Two-electron density-matrix bounds for AlH₂, (5e, 6o)

The model geometry is C2v, with these bond lengths in Å: each Al–H 1.61. Angle: H1–Al–H2 118°. H is the Coulomb Hamiltonian of 5 electrons in the 6 natural orbitals of a ²A₁ CASSCF/cc-pVDZ solution, with 5 inner orbitals (3 a₁, 1 b₁, 1 b₂) kept full. This finite model is defined by its integrals in double precision, and its lower bounds say nothing about the continuum.

Orbitals (C2v labels; main atomic weights):
1 (a₁): σ(Al–H); H 1s 49%, Al 3s 46%
2 (b₂): σ(Al–H); H 1s 62%, Al 3p 37%
3 (a₁): on Al; Al 3p 62%, Al 3s 29%
4 (a₁): σ*(Al–H); H 1s 41%, Al 3p 30%
5 (b₂): σ*(Al–H); Al 3p 56%, H 1s 37%
6 (b₁): Al 3pπ

The determinant Φ with occupations |221000⟩ and unpaired spins up lies at −243.0238 hartree. E is H's lowest doublet eigenvalue, in millihartree (mEh) from there, and −E will be called the correlation energy. How closely does each positivity condition bound E, and what does it forbid?

Energy bounds are rounded outwards (lower ones down, upper ones up). The gaps and percentages that follow come from the printed numbers, and are rounded down where marked ≥.

⟨H⟩ is linear in the one- and two-electron density matrices (the moments), so its minimum under conditions that every state obeys is a lower bound, here certified in interval arithmetic. The minimizing moments are called the optimum. With annihilators a, occupations n = a†a and their total N, ⟨B†B⟩ ≥ 0 for any linear combination B of monomials aa (D), a†a† (Q) or a†a (G). For aaa (T1) or a†aa (T2), the three-electron terms cancel in ⟨B†B + BB†⟩ ≥ 0. With S_z = S = 1/2, the sum rules are ⟨X(N↑ − 3)⟩ = ⟨X(N↓ − 2)⟩ = ⟨XS₊⟩ = 0 for X = 1 or a†a. They fix 3 ↑↑, 6 ↑↓ and 1 ↓↓ electron pairs, and 3, 12 and 6 hole pairs. The 314 distinct moments fill blocks of these sizes.
operators | A₁ | A₂ | B₁ | B₂
D, Q, ΔS_z = 0 | 14 | 4 | 6 | 12
D, Q, ΔS_z = ±1 | 4 | 2 | 3 | 6
G, ΔS_z = 0 | 28 | 8 | 12 | 24
G, ΔS_z = ±1 | 14 | 4 | 6 | 12
T1, ΔS_z = ±1/2 | 27 | 18 | 17 | 28
T1, ΔS_z = ±3/2 | 4 | 6 | 4 | 6
T2, ΔS_z = ±1/2 | 99 | 54 | 57 | 96
T2, ΔS_z = ±3/2 | 27 | 18 | 17 | 28

H couples Φ by V = 105 mEh to a function with occupations |111110⟩ that lies Δ = 1700 above it, so those two alone reach about Δ/2 − √(V² + Δ²/4) = −6.5. Full CI (59 ²A₁ functions) gives a state Ψ with the leading weights |221000⟩ 0.969, |111110⟩ 0.0071, |201200⟩ 0.0043, |120002⟩ 0.0035, |201020⟩ 0.0024, |202100⟩ 0.0022 and occupations 1.975, 1.970, 0.999, 0.026, 0.018, 0.011. Ψ proves E ≤ −33.2390 and is numerically exact, so a lower bound's gap to that is its own slack. Among cheaper upper bounds, CISD (27 functions) gives −32.48, CISDT (48 functions) gives −32.84 and CISDTQ (58 functions) gives −33.2341, with excitations counted by orbital occupations.

In the ladder, Pauli caps each spin orbital at one electron. An eigenvalue is the least value of a condition's mean square over B with coefficients of norm 1, and the last column has those below −10⁻⁵ of the next two conditions, at each optimum.
conditions | E ≥ | gap | gap over −E | seconds | eigenvalues
D | −1256 | 1222.761 | 3679% | 0.04 | Q −1.5, G −3.8
D+Pauli | −812 | 778.761 | 2343% | 0.04 | Q −0.99, G −2.2
DQ | −54.2 | 20.961 | 63% | 0.05 | G −0.046, T1 −0.049
DG | −36.56 | 3.321 | 10% | 0.08 | Q −0.0084, T1 −0.011
DQG | −35.59 | 2.351 | 7.1% | 0.09 | T1 −0.0049, T2 −0.011
DQG+T1 | −33.791 | 0.552 | 1.7% | 0.2 | T2 −0.0020
DQG+T2 | −33.2474 | 0.0084 | 0.025% | 0.8 | –
DQG+T1+T2 | −33.2474 | 0.0084 | 0.025% | 0.9 | –

D alone lets orbital 2 [σ(Al–H)] hold 2.46 electrons, and Pauli closes 36% of the D gap.

The D+Pauli optimum violates Q, for example on orbitals 1, 2 [σ(Al–H)]. Take B₁ = a†₂↑a†₂↓ and B₂ = a†₁↑a†₁↓.
rounded mean of | Ψ | D+Pauli
B₁†B₁ = (1−n₂↑)(1−n₂↓) = 1 − n₂↑ − n₂↓ + n₂↑n₂↓ | 0.009 | 0.476
B₂†B₂ = (1−n₁↑)(1−n₁↓) = 1 − n₁↑ − n₁↓ + n₁↑n₁↓ | 0.006 | 0.412
B₁†B₂ = a₂↓a₂↑a†₁↑a†₁↓ = a†₁↑a†₁↓a₂↓a₂↑ | 0.006 | −1.322
In the last column the cross term's size exceeds the Cauchy–Schwarz limit √(0.476×0.412) = 0.443. For B = B₁ + B₂, ⟨B†B⟩ = 0.476 + 0.412 − 2×1.322 = −1.756, against 0.027 in Ψ. In all, Q closes 97% of the D+Pauli gap. Imposing this 2×2 block alone gives E ≥ −633, or 24% of the gain from Q. All of Q on these 2 orbitals gives E ≥ −412, or 53% of that gain.

The DQ optimum violates G, for example on orbital 6 [Al 3pπ]. For B = a†₆↑a₆↓, B†B = (1−n₆↑)n₆↓ = n₆↓ − n₆↑n₆↓ has the rounded mean 0.000 in Ψ, but −0.016 in that optimum. In all, G closes 89% of the DQ gap. Imposing this inequality alone gives E ≥ −51.58, or 14% of the gain from G.

The DG optimum violates Q, for example on orbitals 1, 2 [σ(Al–H)], 4 [σ*(Al–H)] and 6 [Al 3pπ]. Take B₁ = a†₆↑a†₆↓, B₂ = a†₄↑a†₄↓, B₃ = a†₁↑a†₁↓ and B₄ = a†₂↑a†₂↓.
rounded mean of | Ψ | DG
B₁†B₁ = (1−n₆↑)(1−n₆↓) = 1 − n₆↑ − n₆↓ + n₆↑n₆↓ | 0.9943 | 0.9882
B₂†B₂ = (1−n₄↑)(1−n₄↓) = 1 − n₄↑ − n₄↓ + n₄↑n₄↓ | 0.9807 | 0.9819
B₃†B₃ = (1−n₁↑)(1−n₁↓) = 1 − n₁↑ − n₁↓ + n₁↑n₁↓ | 0.0055 | 0.0094
B₄†B₄ = (1−n₂↑)(1−n₂↓) = 1 − n₂↑ − n₂↓ + n₂↑n₂↓ | 0.0092 | 0.0092
B₁†B₂ = a₆↓a₆↑a†₄↑a†₄↓ = a†₄↑a†₄↓a₆↓a₆↑ | 0.0010 | 0.0042
B₁†B₃ = a₆↓a₆↑a†₁↑a†₁↓ = a†₁↑a†₁↓a₆↓a₆↑ | −0.0443 | −0.0713
B₁†B₄ = a₆↓a₆↑a†₂↑a†₂↓ = a†₂↑a†₂↓a₆↓a₆↑ | −0.0055 | −0.0267
B₂†B₃ = a₄↓a₄↑a†₁↑a†₁↓ = a†₁↑a†₁↓a₄↓a₄↑ | −0.0461 | −0.0593
B₂†B₄ = a₄↓a₄↑a†₂↑a†₂↓ = a†₂↑a†₂↓a₄↓a₄↑ | −0.0652 | −0.0709
B₃†B₄ = a₁↓a₁↑a†₂↑a†₂↓ = a†₂↑a†₂↓a₁↓a₁↑ | 0.0056 | 0.0021
For B = B₁ + B₂ + 8B₃ + 6B₄, the last column gives ⟨B†B⟩ = 0.9882 + 0.9819 + 64×0.0094 + 36×0.0092 + 2×0.0042 − 16×0.0713 − 12×0.0267 − 16×0.0593 − 12×0.0709 + 96×0.0021 = −0.1479, against 0.9030 in Ψ. In all, Q closes 29% of the DG gap. Imposing this 4×4 block alone gives E ≥ −36.54, or 2.1% of the gain from Q. All of Q on these 4 orbitals gives E ≥ −36.53, or 3.1% of that gain.

The DQG optimum violates T1, for example on orbitals 1, 2 [σ(Al–H)], 4, 5 [σ*(Al–H)] and 6 [Al 3pπ]. Take B₁ = a₆↑a₅↑a₂↓ and B₂ = a₆↑a₄↑a₁↓ (braces are anticommutators).
rounded mean of | Ψ | DQG
{B₁†, B₁} = n₂↓n₅↑n₆↑ + (1−n₂↓)(1−n₅↑)(1−n₆↑) = 1 − n₂↓ − n₅↑ − n₆↑ + n₂↓n₅↑ + n₂↓n₆↑ + n₅↑n₆↑ | 0.0091 | 0.0078
{B₂†, B₂} = n₁↓n₄↑n₆↑ + (1−n₁↓)(1−n₄↑)(1−n₆↑) | 0.0044 | 0.0004
{B₁†, B₂} = [n₆↑ + (1−n₆↑)]a†₂↓a†₅↑a₄↑a₁↓ = a†₂↓a†₅↑a₄↑a₁↓ | −0.0060 | −0.0038
In the last column the cross term's size exceeds the Cauchy–Schwarz limit √(0.0078×0.0004) = 0.0018. For B = B₁ + 2B₂, ⟨B†B + BB†⟩ = 0.0078 + 4×0.0004 − 4×0.0038 = −0.0058, against 0.0027 in Ψ. In all, T1 closes 77% of the DQG gap. Imposing this 2×2 block alone gains next to nothing. All of T1 on these 5 orbitals gives E ≥ −35.28, or 17% of the gain from T1.

The DQG optimum violates T2, for example on orbitals 2 [σ(Al–H)] and 6 [Al 3pπ]. For B = a†₆↑a₆↓a₂↑, {B†, B} = n₂↑(1−n₆↑)n₆↓ + (1−n₂↑)n₆↑(1−n₆↓) = n₆↑ − n₂↑n₆↑ + n₂↑n₆↓ − n₆↑n₆↓ has the rounded mean 0.0000 in Ψ, but −0.0015 in that optimum. In all, T2 closes 99.6% of the DQG gap. Imposing this inequality alone gains next to nothing. All of T2 on these 2 orbitals gains next to nothing.

The DQG+T1 optimum violates T2, for example on orbitals 1, 2 [σ(Al–H)], 3 [on Al] and 4, 5 [σ*(Al–H)]. Take B₁ = a†₄↓a₃↑a₂↑, B₂ = a†₁↓a₅↑a₄↑ and B₃ = a†₄↓a₅↑a₄↑, with {B₁†, B₂} = 0.
rounded mean of | Ψ | DQG+T1
{B₁†, B₁} = n₂↑n₃↑(1−n₄↓) + (1−n₂↑)(1−n₃↑)n₄↓ = n₄↓ + n₂↑n₃↑ − n₂↑n₄↓ − n₃↑n₄↓ | 0.97538 | 0.97580
{B₂†, B₂} = (1−n₁↓)n₄↑n₅↑ + n₁↓(1−n₄↑)(1−n₅↑) | 0.96953 | 0.97161
{B₃†, B₃} = n₄↑(1−n₄↓)n₅↑ + (1−n₄↑)n₄↓(1−n₅↑) | 0.00027 | 0.00018
{B₁†, B₃} = [(1−n₄↓) + n₄↓]a†₂↑a†₃↑a₅↑a₄↑ = a†₂↑a†₃↑a₅↑a₄↑ | −0.00733 | −0.01094
{B₂†, B₃} = −[n₄↑n₅↑ − (1−n₄↑)(1−n₅↑)]a†₄↓a₁↓ = (1 − n₄↑ − n₅↑)a†₄↓a₁↓ | 0.01194 | 0.01284
For B = B₁ − B₂ + 60B₃, the last column gives ⟨B†B + BB†⟩ = 0.97580 + 0.97161 + 3600×0.00018 − 120×0.01094 − 120×0.01284 = −0.25819, against 0.60451 in Ψ. In all, T2 closes 98% of the DQG+T1 gap. Imposing this 3×3 block alone gains next to nothing. All of T2 on these 5 orbitals gives E ≥ −33.3552, or 80% of the gain from T2.

The optima's moments, here and above, are uncertified. In this selection, n with no arrow counts both spins, and S is an orbital's spin.
rounded mean of | Ψ | DQG+T1+T2 | DQG+T1 | DQG | DQ
n₁ | 1.975 | 1.975 | 1.975 | 1.974 | 1.956
n₂ | 1.970 | 1.970 | 1.968 | 1.966 | 1.949
n₃ | 0.999 | 0.999 | 0.997 | 0.995 | 0.990
n₄ | 0.026 | 0.027 | 0.027 | 0.028 | 0.038
n₅ | 0.018 | 0.018 | 0.019 | 0.020 | 0.027
n₆ | 0.011 | 0.012 | 0.014 | 0.018 | 0.041
a†₄↑a†₄↓a₂↓a₂↑ | −0.065 | −0.065 | −0.065 | −0.068 | −0.094
a†₅↑a†₅↓a₂↓a₂↑ | −0.050 | −0.050 | −0.051 | −0.052 | −0.084
a†₄↑a†₄↓a₁↓a₁↑ | −0.046 | −0.046 | −0.049 | −0.056 | −0.066
S₁·S₂ | −0.007 | −0.007 | −0.006 | −0.003 | −0.002
S₄·S₅ | −0.006 | −0.006 | −0.006 | −0.005 | −0.006

So −33.2474 ≤ E ≤ −33.2390. CISD provably holds at least 32.48/35.59 ≥ 91.2% of the correlation energy by DQG, and 32.48/33.2474 ≥ 97.6% by DQG+T1+T2.